He⁺ in a cavity of radius 6 and in an electric field of 0.05, m = 1: a short moment bootstrap, with its complete proof

An electron moves at distance r from a nucleus of charge 2 fixed at the origin. An electric field of 0.05 is parallel to z. A hard wall confines it to r ≤ 6. E is the lowest level with angular momentum 1 about the z axis. In atomic units
  H = −∇²/2 + V, with V = z/20 − 2/r.
A large variational calculation gives a computed E, which guides the searches but is not used in the proofs. The task is to bound E from both sides without a basis set, by a proof that can be checked by hand.

The configurations are |z| ≤ r with r ≤ 6. The lowest state is unique and has no nodes beyond those that its symmetry forces, so it is χ times a function of r and z, where χ = x + iy. As ∇²χ = 0, ∇²(χf) = χΔf, where Δf = ∇²f + 2∇χ·∇f/χ. Then
  |∇r|² = 1, |∇z|² = 1, ∇r·∇z = z/r, Δr = 4/r, Δz = 0.

Let ψ be the lowest state, ⟨X⟩ the mean of X with weight |ψ|², and g = ∇ ln(ψ/χ). For any function f, ⟨f(H − E)⟩ = 0, which after integrating by parts reads
  ⟨f|g|²/2 + f(V − E) − Δf/4⟩ = 0.
For any vector field Y, integrating by parts gives
  ⟨Y·g + div Y/2⟩ = 0,
where div includes the weight |χ|², so that div(h∇v) = ∇h·∇v + hΔv. Here Y and ∇f must stay bounded near the charges, have no jumps, and grow at most like a power, so that no boundary term is left. The bootstrap keeps a few of these identities, forgets that they come from a wave function, and allows any probability distribution of the configuration and of g that satisfies them. The bound is the lowest energy of any allowed distribution. An identity that this distribution already satisfies can't improve it alone. One that it violates may not either, if other distributions tie with it. To prove a bound, add the identities with multipliers, so that f and Y become sums. Completing the square in g gives
  ⟨f(V − E) − Δf/4 + div Y/2 − |Y|²/(2f)⟩ ≤ 0, provided that f ≥ 0.
So if the function in these brackets is nowhere negative with E₀ in place of E, then (E − E₀)⟨f⟩ ≥ 0, and E ≥ E₀. “Proved” means that this was verified rigorously for all configurations by Bernstein subdivision. Proved bounds are rounded outwards. Limits are for ε → 0⁺, and a vanishing probability can still add to a mean that is large there. The distributions are rounded, so they meet even the kept identities only to within about 3% of their terms.

Each round scans a list of 18 simple identities for single additions, taking each f with its matching Y. It also looks for groups, by adding all the identities up to some degree and, if they gain, dropping the least useful in turn. It sets aside additions that gain too little, are numerically doubtful, or would bring more than 6 new identities or 11 in all. Of the rest it keeps the one with the largest estimate of ln(old gap/new gap)/(n + 1), even if another has a better bound. Here n is the number of identities added, and the gap is to the computed E. Any other additions shown are picked afterwards, and only if their bounds are worse and don't nearly tie. The tests on the distributions also come afterwards, and play no part in the choice.

Start with (1) and (2):
  (1) f = 1: ⟨|g|²⟩/2 + ⟨z⟩/20 − 2⟨1/r⟩ − E = 0.
  (2) Y = ∇r: ⟨∇r·g⟩ + 2⟨1/r⟩ = 0.
With f = 1 and Y = ∇r, E ≥ −0.8 is proved.
The allowed distribution with the lowest energy is about this one (computed), which no wave function has:
  probability 1 at r = 6, z = −6 (at the wall, along −z), with g = −∇r
  probability 0.33ε at r = ε, z = 0 (at the origin, at 90° to +z), with g = −∇r

Round 1. Some of the candidate identities, tested on this distribution with E = −0.8:
  (3) Y = r∇z: ⟨r∇z·g⟩ + ⟨z/r⟩/2 = 0.
    Here the left side is 6.00 − 0.50 ≈ 5.50.
  (4) Y = z∇r: ⟨z∇r·g⟩ + 5⟨z/r⟩/2 = 0.
    Here the left side is 6.00 − 2.50 ≈ 3.50.
  (5) Y = ∇z: ⟨∇z·g⟩ = 0.
    Here the left side is 1.00.
Adding identities to those kept so far would give (computed):
  (3): E ≥ −0.554
  (4): E ≥ −0.645
  (5): E ≥ −0.639
Keep (3). The optimum is near f = 1 and Y = ∇r + 0.0545r∇z.
The search goes on, and adds identities in two more rounds. A short proof is then sought for each round in turn, from the last back, and this is the latest round that gives one. The best bound proved along the way, by Bernstein subdivision, is E ≥ −0.5194, with f = 1 and Y = (1 − 0.006z − 0.004r²)∇r + 0.064r∇z.

No short proof is found for E₀ = −0.56 or −0.57, so settle for E₀ = −0.6. Try larger and larger scales for the multipliers, rounding them to whole numbers one at a time and optimizing the rest again. The shortest proof found has f = 18 and Y = 18∇r + r∇z. Then
  Δf = 0
  div Y = 72/r + z/r
  |Y|² = 324 + 36z + r²
  U = f(V − E₀) − Δf/4 + div Y/2 = 10.8 + 0.5z/r + 0.9z
No term of f is negative, so it remains to show that 2fU ≥ |Y|². Multiply by D = 5r, which is positive:
  2DU = 108r + 5z + 9rz
  D|Y|² = 1620r + 180rz + 5r³
  N = D(2fU − |Y|²) = 324r + 90z − 18rz − 5r³
Take out factors that can't be negative in any configuration:
  N = 3r(r − z) + 15(6 − r)(r + z) + r(18 + 5r)(6 − r) + 126r
In the final forms, every term is a product of squares and of factors that are nonnegative in the allowed ranges, so N ≥ 0 everywhere, and E ≥ −0.6.

For an upper bound, try ψ = χP, with P equal to (6 − r) times a polynomial. With the parameters optimized (computed), a constant polynomial gives −0.2917. Add up to three more terms, one at a time, for as long as each closes at least 5% of the gap to the computed E and leaves the working short.
For the first of them, eight candidates are tried. The best, and a few of those that do clearly worse, would give:
  r²z: −0.3024
  rz: −0.3077
  z²: −0.3072
  r: −0.4173
Keep r.
The other seven are tried for the next term, and are listed in the same way:
  r³: −0.4630
  r²z: −0.4204
  rz: −0.4226
  r²: −0.4730
Keep r².
The other six are tried for the next term, and are listed in the same way:
  r³: −0.4898
  z²: −0.4730
  rz²: −0.4730
Keep r³.

Take S = 0 and P = (261 − 145r + 29r² − 2r³)(6 − r). By the variational principle E ≤ ⟨WP² + |∇P|²/2⟩/⟨P²⟩, where ⟨X⟩ is now the mean of X with weight |χ|². Here
  W = V + ΔS/2 − |∇S|²/2 = z/20 − 2/r
  P² = 2452356 − 3542292r + 2278269r² − 849990r³ + 200767r⁴ − 30682r⁵ + 2957r⁶ − 164r⁷ + 4r⁸
  |∇P|²/2 = (1131 − 638r + 123r² − 8r³)²/2
Averaged over directions with weight |χ|², z → 0. The radial integral has the weight r⁴, with r from 0 to 6. Every integrand is then a polynomial.
With the exact means, ⟨P²⟩ ≈ 1900.1 and ⟨WP² + |∇P|²/2⟩ ≈ −930.60, which proves E ≤ −0.4897.

Together, −0.6 ≤ E ≤ −0.4897, a window of 0.1103.